A donor in a parabolic dot and a tilted magnetic field

The dot has frequency 0.25 along an axis at sin²θ = 0.36 to z, and 0.5 across it, and B = 2 lies along z. In effective atomic units and without spin, H = ½(p + A)² + 0.09125x² + 0.125y² + 0.065z² − 0.09xz − 1/r, with A = (−y, x, 0). Enclose E, the lowest level with even parity under inversion, in the 3D continuum.

Bounds, including intermediate ones, are rounded outwards (lower ones down, upper ones up). Gaps and percentages come from the printed numbers.

Expanded, H = H₀ − 1/r with H₀ = ½p² + 0.59125x² + 0.625y² + 0.065z² − 0.09xz + L_z. Its normal modes have Ω⁶ − 4.5625Ω⁴ + 0.61375Ω² − 1/256 = 0, or Ω = 0.08184, 0.3631 and 2.103. So its spectrum in the sector starts at E₀ ≈ 1.274.

By the diamagnetic inequality, 0.325(p + A)² − 1/r ≥ −0.5/0.65. The rest of H is at least 0.544, so E ≥ −0.226. Giving 0.05p² to the attraction puts its level n = 1 at −0.5/0.1. Then H₀ − 0.05p² has Ω⁶ − 4.30625Ω⁴ + 0.4916Ω² − 1.195e-4 = 0, or Ω = 0.01561, 0.3422 and 2.047, so it's at least 1.202. Together, E ≥ −3.798. From above, the trial function e^(−λr) with nℓ, m = 1s, 0 has ⟨H⟩ = 0.5λ² − λ + (41/32)/λ², and λ = 1.6 gives E ≤ 0.181.

To prove E ≥ ε, show that H − ε has no negative eigenvalue. For a share t of the kinetic energy, write H − ε = [t(p² + λ²)/2 − 1/r] + W. The bracket is diagonal in the Sturmians, which are Coulomb functions with the common exponent λ and ⟨1/r⟩ = 1. Its entries are tλn − 1, with n = radial nodes + ℓ + 1, so only the first few are negative. If W ≥ 0, then W ≥ WP(PWP)⁻¹PW for any projector P (Aronszajn), and with P on a few Sturmians that leaves a finite matrix. For one function φ, with w = ⟨s, Wφ⟩ on each Sturmian s, the determinant changes sign, so that one negative eigenvalue is lifted, if ⟨φ, Wφ⟩ + Σw²/(tλn − 1) < 0. Sturmians left out of a table have w = 0.

Take t = 0.09, λ = 7 and ε = −1. Then H₀ − 0.045p² has Ω⁶ − 4.331875Ω⁴ + 0.50222Ω² − 3.1516e-4 = 0, or Ω = 0.025119, 0.34434 and 2.0525, so it's at least 1.2109. That is at least ε + tλ²/2 = 1.205, so W ≥ 0. For the single Sturmian φ with nℓ, m = 1s, 0, which L_z annihilates,
  Wφ = [6.37/r − 23.5 + 0.59125x² + 0.625y² + 0.065z² − 0.09xz]φ.
The table has each operator's element between s and φ at λ = 1. By scaling, w is their sum with the weights −23.5/7 ≈ −3.357143, 0.59125/7³ ≈ 0.001723761, 0.625/7³ ≈ 0.001822157, 0.065/7³ ≈ 1.895044e-4 and −0.09/7³ ≈ −2.623907e-4, plus 6.37 for s = φ.
s (nℓ, m) | overlap | x² | y² | z² | xz | w | tλn − 1 | w²/(tλn − 1)
1s, 0 | 1 | 1 | 1 | 1 | 0 | 3.0166 | −0.37 | −24.594
2s, 0 | −√2/2 | −3√2/2 | −3√2/2 | −3√2/2 | 0 | 2.3659 | 0.26 | 21.529
3s, 0 | 0 | √3 | √3 | √3 | 0 | 0.0064699 | 0.89 | 4.70e-5
3d, 2 | 0 | 3/2 | −3/2 | 0 | 0 | −1.4759e-4 | 0.89 | 2.45e-8
3d, 1 | 0 | 0 | 0 | 0 | −3/2 | 3.9359e-4 | 0.89 | 1.74e-7
3d, 0 | 0 | −√6/2 | −√6/2 | √6 | 0 | −0.0038787 | 0.89 | 1.69e-5
3d, −1 | 0 | 0 | 0 | 0 | 3/2 | −3.9359e-4 | 0.89 | 1.74e-7
3d, −2 | 0 | 3/2 | −3/2 | 0 | 0 | −1.4759e-4 | 0.89 | 2.45e-8
4s, 0 | 0 | −1/2 | −1/2 | −1/2 | 0 | −0.0018677 | 1.52 | 2.29e-6
4d, 2 | 0 | −√6/4 | √6/4 | 0 | 0 | 6.0255e-5 | 1.52 | 2.39e-9
4d, 1 | 0 | 0 | 0 | 0 | √6/4 | −1.6068e-4 | 1.52 | 1.70e-8
4d, 0 | 0 | 1/2 | 1/2 | −1 | 0 | 0.0015835 | 1.52 | 1.65e-6
4d, −1 | 0 | 0 | 0 | 0 | −√6/4 | 1.6068e-4 | 1.52 | 1.70e-8
4d, −2 | 0 | −√6/4 | √6/4 | 0 | 0 | 6.0255e-5 | 1.52 | 2.39e-9
The last column and ⟨φ, Wφ⟩ = 3.0166 add up to −0.048 < 0. That lifts the bracket's only negative entry, so E ≥ −1.

Now P takes all Sturmians with n ≤ N. The upper bound is Rayleigh–Ritz's in the same shells, with its own λ, and both are checked in interval arithmetic.
N | functions | λ | t | lower | upper | gap/binding | seconds, given λ
1 | 1 | 6.5 | 0.098 | −0.87 | 0.19 | 0.89 | 0.02
2 | 2 | 5 | 0.105 | −0.17 | 0.120 | 0.24 | 0.03
3 | 8 | 5 | 0.096 | 0.005 | 0.0898 | 0.071 | 0.02
5 | 29 | 5 | 0.0908 | 0.0736 | 0.08210 | 0.0071 | 0.03
7 | 72 | 5 | 0.0903 | 0.08079 | 0.081548 | 6.4e-4 | 0.07
10 | 190 | 4 | 0.1 | 0.0815014 | 0.08151019 | 7.4e-6 | 0.1
14 | 504 | 4 | 0.1 | 0.081509538 | 0.081509571 | 2.8e-8 | 1
With E₀ ≈ 1.2741266294, the binding energy obeys 1.192617058 ≤ E₀ − E ≤ 1.192617092, and relative gaps use its lower end. The earlier lower bounds fall short of the best upper one by 26% (diamagnetic inequality), 325% (shared kinetic energy) and 91% (one-function projection). For a host like InAs (mass 0.023, permittivity 15) the energy unit is 2.78 meV, so this level lies about 3.32 meV below E₀ at 1.11 T.

Perturbation theory from −1/2 adds 41/32 at first order, and −5.882 (ℓ = 0) and −1.006 (ℓ = 2) at second order. Its total, −6.11, is below the best lower bound by 519% of the binding energy.

Keeping only the lowest angular momenta, at N = 7 and the same λ, with t searched afresh:
max ℓ | its weight in ψ at N = 14 (uncertified) | lower | upper
0 | 0.9857 | 0.070 | 0.108
2 | 0.0139 | 0.08069 | 0.0828
4 | 3.8e-4 | 0.08079 | 0.081608

The best Ritz function's moments (uncertified), with the first trial's in brackets, are ⟨1/r⟩ ≈ 1.47 (1.60), ⟨x²⟩ ≈ 0.318 (0.391), ⟨y²⟩ ≈ 0.306 (0.391), ⟨z²⟩ ≈ 0.487 (0.391), ⟨xz⟩ ≈ 0.0191 (0) and ⟨L_z⟩ ≈ −7.09e-4 (0).

Other levels, bounded the same way:
sector | level | lower | upper | level − E ≥ | ≤
odd ℓ | 1 | 0.6364 | 0.6367 | 0.5548 | 0.5552

The sector's lowest level of H + gz² is concave in g, and its slope is the mean ⟨z²⟩. So the chords between lower bounds at ±g and E ≤ 0.081509571 enclose that mean.
g | lower at g | lower at −g | mean ≥ | ≤
0.009 | 0.085855330 | 0.077083034 | 0.4828 | 0.4919
0.0009 | 0.081947642 | 0.081070627 | 0.48674 | 0.48772
0.00009 | 0.081553384 | 0.081465683 | 0.48681 | 0.48765